Bottom of the lowest band, from local energies, in a body-centred tetragonal lattice with space group I422

A particle in the infinite continuum has H = −∇² + V, where

V = 2 C₁ + 1.5 C₂
C₁ = cos x cos z + cos y cos z
C₂ = sin 2x sin y sin z − sin x sin 2y sin z

The coordinates are the phases bᵢ·r of the conventional cell's reciprocal basis, so ∇² = ∂x² + ∂y² + 0.25∂z², with energies in units of ħ²b₁²/2m. Reciprocal vectors G = (h, j, l) have integer entries with h + j + l even, and |G|² = h² + j² + 0.25l². Bound the least energy E₀, which is measured from V's mean.

Bounds are rounded outwards (lower ones down, upper ones up). Percentages come from the printed numbers.

Term by term V ≥ −(2×2 + 1.5×2) = −7, and subdividing the cell proves V ≥ v = −4.01. To improve on E₀ ≥ −4.01, write H = (∇ + ∇S)†·(∇ + ∇S) + ε, with S real and periodic. Here ε = V + ∇²S − |∇S|² is the local energy of exp(−S). The first term is nonnegative and annihilates exp(−S), so min ε ≤ E₀ ≤ max ε (Barta).

Build S from C₁ and C₂. Each symmetrized wave C below has −∇²C = tC, so its coefficient in ∇Cᵢ·∇Cⱼ is that in CᵢCⱼ times (tᵢ + tⱼ − t)/2.

wave | t | size at most
C₁ | 1.25 | 2
C₂ | 5.25 | 2
C₃ = cos 2z | 1 | 1
C₄ = cos x cos y | 2 | 1
C₅ = cos x cos y cos 2z | 3 | 1
C₆ = cos 2x + cos 2y | 4 | 2
C₇ = cos 2x cos 2z + cos 2y cos 2z | 5 | 2
C₈ = cos 3x cos y + cos x cos 3y | 10 | 2
C₉ = cos 3x cos y cos 2z + cos x cos 3y cos 2z | 11 | 2
C₁₀ = sin 3x sin y sin 2z − sin x sin 3y sin 2z | 11 | 2
C₁₁ = cos 4x + cos 4y | 16 | 2
C₁₂ = cos 4x cos 2z + cos 4y cos 2z | 17 | 2
C₁₃ = cos 3x cos 3y | 18 | 1
C₁₄ = cos 3x cos 3y cos 2z | 19 | 1
C₁₅ = cos 4x cos 2y + cos 2x cos 4y | 20 | 2
C₁₆ = cos 4x cos 2y cos 2z + cos 2x cos 4y cos 2z | 21 | 2

C₁² = 1/2 + (1/2) C₃ + C₄ + C₅ + (1/4) C₆ + (1/4) C₇, so |∇C₁|² = 5/8 + (3/8) C₃ + (1/4) C₄ − (1/4) C₅ − (3/16) C₆ − (5/16) C₇
C₁C₂ = (1/4) C₁₀, so ∇C₁·∇C₂ = −(9/16) C₁₀
C₂² = 1/4 − (1/4) C₃ − (1/4) C₄ + (1/4) C₅ − (1/8) C₆ + (1/8) C₇ + (1/4) C₈ − (1/4) C₉ − (1/8) C₁₁ + (1/8) C₁₂ − (1/4) C₁₃ + (1/4) C₁₄ + (1/8) C₁₅ − (1/8) C₁₆, so |∇C₂|² = 21/16 − (19/16) C₃ − (17/16) C₄ + (15/16) C₅ − (13/32) C₆ + (11/32) C₇ + (1/16) C₈ + (1/16) C₉ + (11/32) C₁₁ − (13/32) C₁₂ + (15/16) C₁₃ − (17/16) C₁₄ − (19/32) C₁₅ + (21/32) C₁₆

For S = s₁C₁ + s₂C₂, ε has mean −0.625 s₁² − 1.3125 s₂², and its terms include C₁ times 2 − 1.25 s₁ and C₂ times 1.5 − 5.25 s₂.

The coefficients 1.6 and 2/7 would make ∇²S cancel V. Tuned for a term-by-term estimate, S = 0.55 C₁ + 0.28 C₂ gives
ε = −0.2919625 + 1.3125 C₁ + 0.03 C₂ − 0.0203375 C₃ + 0.007675 C₄ + 0.002125 C₅ + 0.08856875 C₆ + 0.06758125 C₇ − 0.0049 C₈ − 0.0049 C₉ + 0.17325 C₁₀ − 0.02695 C₁₁ + 0.03185 C₁₂ − 0.0735 C₁₃ + 0.0833 C₁₄ + 0.04655 C₁₅ − 0.05145 C₁₆.
The waves add up to at most 3.864 in size, so E₀ ≥ −4.16, which is no better than v.

Tuned for the true minimum, S = 0.83 C₁ + 0.16 C₂ gives
ε = −0.4641625 + 0.9625 C₁ + 0.66 C₂ − 0.2279375 C₃ − 0.145025 C₄ + 0.148225 C₅ + 0.13956875 C₆ + 0.20648125 C₇ − 0.0016 C₈ − 0.0016 C₉ + 0.1494 C₁₀ − 0.0088 C₁₁ + 0.0104 C₁₂ − 0.024 C₁₃ + 0.0272 C₁₄ + 0.0152 C₁₅ − 0.0168 C₁₆.
Subdivision proves −2.06 ≤ ε ≤ 2.0 everywhere.

Since min ε is concave in S, it can be maximized numerically, and then proved by subdivision. The listed waves join S in order of their terms' sizes in the last ε above. The shortfall is measured from the upper end of −1.5679 ≤ E₀ ≤ −1.5678, which Ritz's method and a Schur complement give in 491 fully symmetric functions (the ground state is positive, so it has that symmetry).

waves in S | rounded coefficients of C₁, C₂ | E₀ ≥ | relative shortfall | time
C₁ and C₂ | 0.83, 0.16 | −2.06 | 31% | 0.2 s
+ C₇, C₁₀ | 1.1, 0.21 | −1.84 | 17% | 1.6 s
+ C₃, C₅, C₆ | 1.1, 0.17 | −1.70 | 8.4% | 0.5 s
+ C₄, C₁₃, C₁₄, C₁₅, C₁₆ | 1.1, 0.15 | −1.69 | 7.8% | 0.8 s
+ C₈, C₉, C₁₁, C₁₂ | 1.1, 0.19 | −1.662 | 6.0% | 0.9 s
+ 16 more from the previous row's ε | 1.3, 0.21 | −1.596 | 1.8% | 1.5 s

Second-order perturbation theory gives −2²×(1/2)/1.25 − 1.5²×(1/4)/5.25 ≈ −1.707, which is provably too low, by about 8.9% of |E₀|.

Scale V by λ, and compare the first row's bound and relative shortfall with those of the Schur complement on the 11 functions of least t, which lowers λV among the rest to a floor proved afresh for each λ. Barta's bounds use the unrounded coefficients.

λ | E₀ at most | floor of λV | rounded coefficients in S | Barta | Schur
0.25 | −0.1091155 | −1.01 | 0.33, 0.063 | −0.253 (132%) | −0.1091210 (0.0050%)
1 | −1.5678 | −4.01 | 0.83, 0.16 | −2.06 (31%) | −1.5743 (0.41%)
4 | −10.82 | −16.1 | 1.8, 0.27 | −11.58 (7.0%) | −12.7 (17%)
16 | −53.4 | −64.1 | 3.8, 0.30 | −54.6 (2.2%) | −68.4 (28%)

Barta's bound is the higher only at λ = 4 and 16.